Rydberg blockade on a 16-site patch of the triangular lattice, at detuning Δ = 1

16 atoms sit on a triangular grid of spacing 1 (dots are empty):
   .   .   1   2
 3   4   5   6
   7   8   9  10
11  12  13  14
   .   .  15  16
A radius of 1.3 blockades 31 pairs. No such pair may be doubly excited. In units of half the Rabi frequency, H = −Σ σˣᵢ − Δk on the allowed configurations, where k counts excited atoms and Δ = 1. Bound the lowest energy E₀.

Bounds, including those on Hψ/ψ, ⟨k⟩ and the cliques' levels, are rounded outwards (lower ones down, upper ones up). Widths come from the printed bounds.

Keeping the blockade only inside the cliques {1,2,6}, {3,4,7}, {5}, {8,9,13}, {10}, {11,12}, {14,15,16} enlarges the space, which can only lower the energy. Each clique is then a superatom whose drive grows as √size, with lowest level −(1 + √(1 + 4×3))/2 > −2.303, −(1 + √(1 + 4×2))/2 = −2 and −(1 + √(1 + 4×1))/2 > −1.619, so E₀ ≥ −4×2.303 − 2 − 2×1.619 = −14.45.

Off-diagonal elements are ≤ 0, so E₀ ≥ min Hψ/ψ for any ψ > 0 (Barta). The N(k) configurations with k excitations leave at most F(k) atoms free to be excited. Take ψ = 0.91ᵏ. Then Hψ/ψ (last column) is lowest for an excited set that leaves the most free:
k | N | such a set | its free atoms | F | −k/0.91 − k − 0.91F ≥
0 | 1 | {} | {1…16} | 16 | −14.56
1 | 16 | {2} | {3,4,5,7…16} | 13 | −13.93
2 | 89 | {3,11} | {1,2,5,6,8,9,10,13,14,15,16} | 11 | −14.21
3 | 215 | {2,3,11} | {5,8,9,10,13,14,15,16} | 8 | −13.58
4 | 230 | {2,3,5,10} | {11,12,13,15,16} | 5 | −12.95
5 | 106 | {2,3,5,10,11} | {13,15,16} | 3 | −13.23
6 | 18 | {2,3,5,10,11,13} | {16} | 1 | −13.51
7 | 1 | {2,3,5,10,11,13,16} | {} | 0 | −14.7
So this ψ gives E₀ ≥ −14.70. From above, ψ = 0.95ᵏ weights the rows by N×0.9025ᵏ ≈ 1, 14.4, 72.5, 158, 153, 63.5, 9.73, 0.488. The unrounded weights give ⟨k⟩ ≥ 3.4368, so E₀ ≤ −(1 + 2/0.95)⟨k⟩ ≤ −10.67.

Now let ψ be any function of k. Barta gives E₀ ≥ −13.36 if every ratio r(k) = ψ(k+1)/ψ(k) has F(k)r(k) ≤ 13.36 − k − k/r(k−1). Rounding each down:
  r(0) = 13.36/16 → 0.835
  r(1) = (13.36 − 1 − 1/0.835)/13 → 0.858
  r(2) = (13.36 − 2 − 2/0.858)/11 → 0.82
  r(3) = (13.36 − 3 − 3/0.82)/8 → 0.837
  r(4) = (13.36 − 4 − 4/0.837)/5 → 0.916
  r(5) = (13.36 − 5 − 5/0.916)/3 → 0.967
  r(6) = (13.36 − 6 − 6/0.967)/1 → 1.155
and finally 13.36 − 7 − 7/1.155 ≈ 0.30 ≥ 0. This is a tridiagonal eigenproblem with squared off-diagonals (k+1)F(k) = 16, 26, 33, 32, 25, 18, 7. Rayleigh's upper bound replaces F(k) by its mean (k+1)N(k+1)/N(k), giving 16, 2²×89/16 ≈ 22.3, 3²×215/89 ≈ 21.7, 4²×230/215 ≈ 17.1, 5²×106/230 ≈ 11.5, 6²×18/106 ≈ 6.11, 7²×1/18 ≈ 2.72.

Or each excited atom brings its own factor:
atoms | neighbours | factor | true occupation ≈
2, 16 | 2: {1,6} | 1.12 | 0.62
3, 11 | 3: {4,7} | 1.21 | 0.62
1, 15 | 1: {2,5,6} | 0.7 | 0.05
10 | 10: {6,9,14} | 1.19 | 0.68
4, 12 | 4: {3,5,7,8} | 0.58 | 0.04
5, 13 | 5: {1,4,6,8,9} | 1.12 | 0.51
6, 14 | 6: {1,2,5,9,10} | 0.43 | 0.01
7 | 7: {3,4,8,11,12} | 0.38 | 0.02
8 | 8: {4,5,7,9,12,13} | 0.58 | 0.05
9 | 9: {5,6,8,10,13,14} | 0.58 | 0.01
Of the 676 configurations, none is worse than the first of these three:
  {1,3,8,10,11,15} excited, none free: −6 − 2/0.7 − 2/1.21 − 1/0.58 − 1/1.19 ≥ −13.075
  {2,3,5,10,11,13,16} excited, none free: −7 − 4/1.12 − 2/1.21 − 1/1.19 ≥ −13.065
  none excited, all free: −2×0.7 − 4×1.12 − 2×1.21 − 4×0.58 − 2×0.43 − 0.38 − 1.19 ≥ −13.050
So E₀ ≥ −13.075, against −14.70 with one factor.

Barta's and Rayleigh's bounds, each optimized separately, with parameters counted after symmetry and widths relative to the 4.6676 that driving provably gains below −7:
  ψ(k), from the two tridiagonal eigenvalues (7 parameters): [−13.3512, −10.7736], 55%
  a factor per excited atom (10 parameters): [−13.0529, −11.6339], 30%
  × a function of k (16 parameters): [−12.3891, −11.6427], 16%
  × a factor per free atom (24 parameters, 0.1 s): [−11.8564, −11.6643], 4.1%
  × pair factors at distance 2 in the blockade graph (44 parameters, 0.3 s): [−11.7657, −11.6653], 2.2%
  eigenvector (all 676 configurations): [−11.6677, −11.6676]

Eigenvectors also give E₀ ≥ −10.6224 at Δ = 0.75 and −12.8457 at 1.25. By concavity in Δ, the ground state's ⟨k⟩ lies between 4(11.6676 − 10.6224) = 4.1808 and 4(12.8457 − 11.6676) = 4.7124.